Critical couplings of the finite-range well 1 − √r in two dimensions, from Birman–Schwinger traces

In the continuum in two dimensions, H = −∇² − g v(r) (ħ = 1, mass ½), with v(r) = 1 − √r for r < 1 and v = 0 beyond. Bound states with |m| = 1 appear at couplings g₁ < g₂ < …. Bound the first two from the sums Tₙ = Σⱼ gⱼ⁻ⁿ, then repeat for |m| = 2 and for |m| = 3.

Bounds are rounded outwards (lower ones down, upper ones up). Percentages come from the printed numbers.

At zero energy the radial function is r f, with f″ + 3f′/r = −g v f and f(0) = 1. It joins 1/r at r = 1 when the Jost function D(g) = f(1) + f′(1)/2 vanishes. In f = Σ(−g)ⁿfₙ, with f₀ = 1, the step from v fₙ to fₙ₊₁ turns r^p into r^(p+2)/((p + 2)(p + 4)). With D = Σ(−g)ⁿdₙ, so that dₙ₊₁ = ∫₀¹ r v fₙ dr/2:

v f₀ = 1 − √r
f₁ = r²/8 − 4r^(5/2)/45
d₁ = 1/4 − 1/5 = 1/20 = 0.05
v f₁ = r²/8 − 77r^(5/2)/360 + 4r³/45
f₂ = r⁴/192 − 77r^(9/2)/10530 + 4r⁵/1575
d₂ = 1/64 − 77/3240 + 2/225 = 97/129600 ≈ 0.0007484568
v f₂ = r⁴/192 − 4219r^(9/2)/336960 + 3631r⁵/368550 − 4r^(11/2)/1575
f₃ = r⁶/9216 − 4219r^(13/2)/18617040 + 3631r⁷/23218650 − 16r^(15/2)/448875
d₃ = 1/2304 − 4219/4380480 + 3631/5159700 − 4/23625 ≈ 5.302233×10⁻⁶
d₄ ≈ 2.179144×10⁻⁸, d₅ ≈ 5.836032×10⁻¹¹, d₆ ≈ 1.098127×10⁻¹³

Decimals are shown rounded, and later steps use unrounded values. D is the determinant Π(1 − g/gⱼ) of a positive kernel, so T₁ = d₁, T₂ = d₁T₁ − 2d₂, and so on by Newton's identities:

T₂ = 1/400 − 97/64800 = 13/12960 ≈ 0.001003086
T₃ = 13/259200 − 97/2592000 + 113809/7154784000 = 683/23849280 ≈ 0.00002863818
T₄ ≈ 1.431909×10⁻⁶ − 7.507668×10⁻⁷ + 2.651117×10⁻⁷ − 8.716576×10⁻⁸ ≈ 8.590881×10⁻⁷
T₅ ≈ 2.604079×10⁻⁸, T₆ ≈ 7.912960×10⁻¹⁰

Positivity means Tₙ^(−1/n) < g₁ < Tₙ₋₁/Tₙ. By Bonferroni's inequalities, the first zero of D cut off at order n is a lower bound for odd n and an upper one for even n. A validated node count gives 32.882381 < g₁ < 32.882382, and brackets give each printed bound's relative error, from the middle of that interval.

n | Tₙ^(−1/n) | Tₙ₋₁/Tₙ | zero at order n
1 | 20.0 (39%) | none | 20.0 (39%)
2 | 31.5 (4.2%) | 49.9 (52%) | none
3 | 32.68 (0.62%) | 35.1 (6.7%) | 31.6 (3.9%)
4 | 32.846 (0.11%) | 33.34 (1.4%) | 33.03 (0.45%)
5 | 32.8752 (0.022%) | 33.00 (0.36%) | 32.8736 (0.027%)
6 | 32.8808 (0.0048%) | 32.910 (0.084%) | 32.88279 (0.0012%)

Four traces also define a 2×2 Ritz problem, (T₁ − gT₂)(T₃ − gT₄) = (T₂ − gT₃)², or g² − 342.0629g + 10235.24 = 0. Its roots G₁ ≈ 33.1311 and G₂ ≈ 308.93 give g₁ ≤ 33.14, 1.8 times closer than T₃/T₄, and g₂ ≤ 309. Taking G₂⁻⁴ ≈ 1.10×10⁻¹⁰ out of T₄ raises that trace's bound from 32.8466 to g₁ ≥ 32.8476, which removes 2.8% of its error. Taking G₁⁻² ≈ 0.00091102 out of T₂ gives g₂ ≥ 104, which is 20% below the node count's g₂ ≈ 129.26.

For |m| = 2, the divisor is (p + 2)(p + 6) and D = f(1) + f′(1)/4:
v f₀ = 1 − √r
f₁ = r²/12 − 4r^(5/2)/65
d₁ = 1/8 − 1/10 = 1/40 = 0.025
v f₁ = r²/12 − 113r^(5/2)/780 + 4r³/65
f₂ = r⁴/384 − 113r^(9/2)/29835 + 4r⁵/2925
d₂ = 1/192 − 113/14040 + 1/325 = 133/561600 ≈ 0.0002368234
v f₂ = r⁴/384 − 24409r^(9/2)/3818880 + 769r⁵/149175 − 4r^(11/2)/2925
f₃ = r⁶/23040 − 3487r^(13/2)/37234080 + 769r⁷/11486475 − 16r^(15/2)/1009125
d₃ = 1/9216 − 24409/99290880 + 769/4176900 − 2/43875 = 27743/23167872000 ≈ 1.197477×10⁻⁶
d₄ ≈ 3.775767×10⁻⁹
T₂ = 1/1600 − 133/280800 = 17/112320 ≈ 0.0001513533
T₃ = 17/4492800 − 133/22464000 + 27743/7722624000 = 1349/926714880 ≈ 1.455680×10⁻⁶
T₄ ≈ 3.639199×10⁻⁸ − 3.584399×10⁻⁸ + 2.993693×10⁻⁸ − 1.510307×10⁻⁸ ≈ 1.538186×10⁻⁸
Then g² − 785.4177g + 64489.15 = 0, so 89.80 ≤ g₁ ≤ 93.2 and, from T₂, 166 ≤ g₂ ≤ 693.

For |m| = 3, the divisor is (p + 2)(p + 8) and D = f(1) + f′(1)/6:
v f₀ = 1 − √r
f₁ = r²/16 − 4r^(5/2)/85
d₁ = 1/12 − 1/15 = 1/60 ≈ 0.01666667
v f₁ = r²/16 − 149r^(5/2)/1360 + 4r³/85
f₂ = r⁴/640 − 149r^(9/2)/64260 + 4r⁵/4675
d₂ = 1/384 − 149/36720 + 2/1275 = 169/1468800 ≈ 0.0001150599
d₃ ≈ 4.500813×10⁻⁷, d₄ ≈ 1.145179×10⁻⁹
T₂ = 1/3600 − 169/734400 = 7/146880 ≈ 0.00004765795
T₃ = 7/8812800 − 169/88128000 + 277931/205837632000 = 467/2058376320 ≈ 2.268779×10⁻⁷
T₄ ≈ 3.781298×10⁻⁹ − 5.483520×10⁻⁹ + 7.501355×10⁻⁹ − 4.580717×10⁻⁹ ≈ 1.218416×10⁻⁹
Then g² − 1439.931g + 229010.8 = 0, so 169.2 ≤ g₁ ≤ 182.1 and, from T₃, 253 ≤ g₂ ≤ 1258.

In these two cases node counts give g₁ ≈ 90.402 and 172.07, and g₂ ≈ 227.15 and 348.79, so g₂/g₁ goes from 3.93 to 2.51 and 2.03. Bargmann's 1/T₁ now falls short of g₁ by 56% and 65%, and T₂^(−1/2) by 10% and 16%. These intervals don't order the second |m| = 1 level and the first |m| = 3 level, which the node count puts at g ≈ 129.26 and 172.07.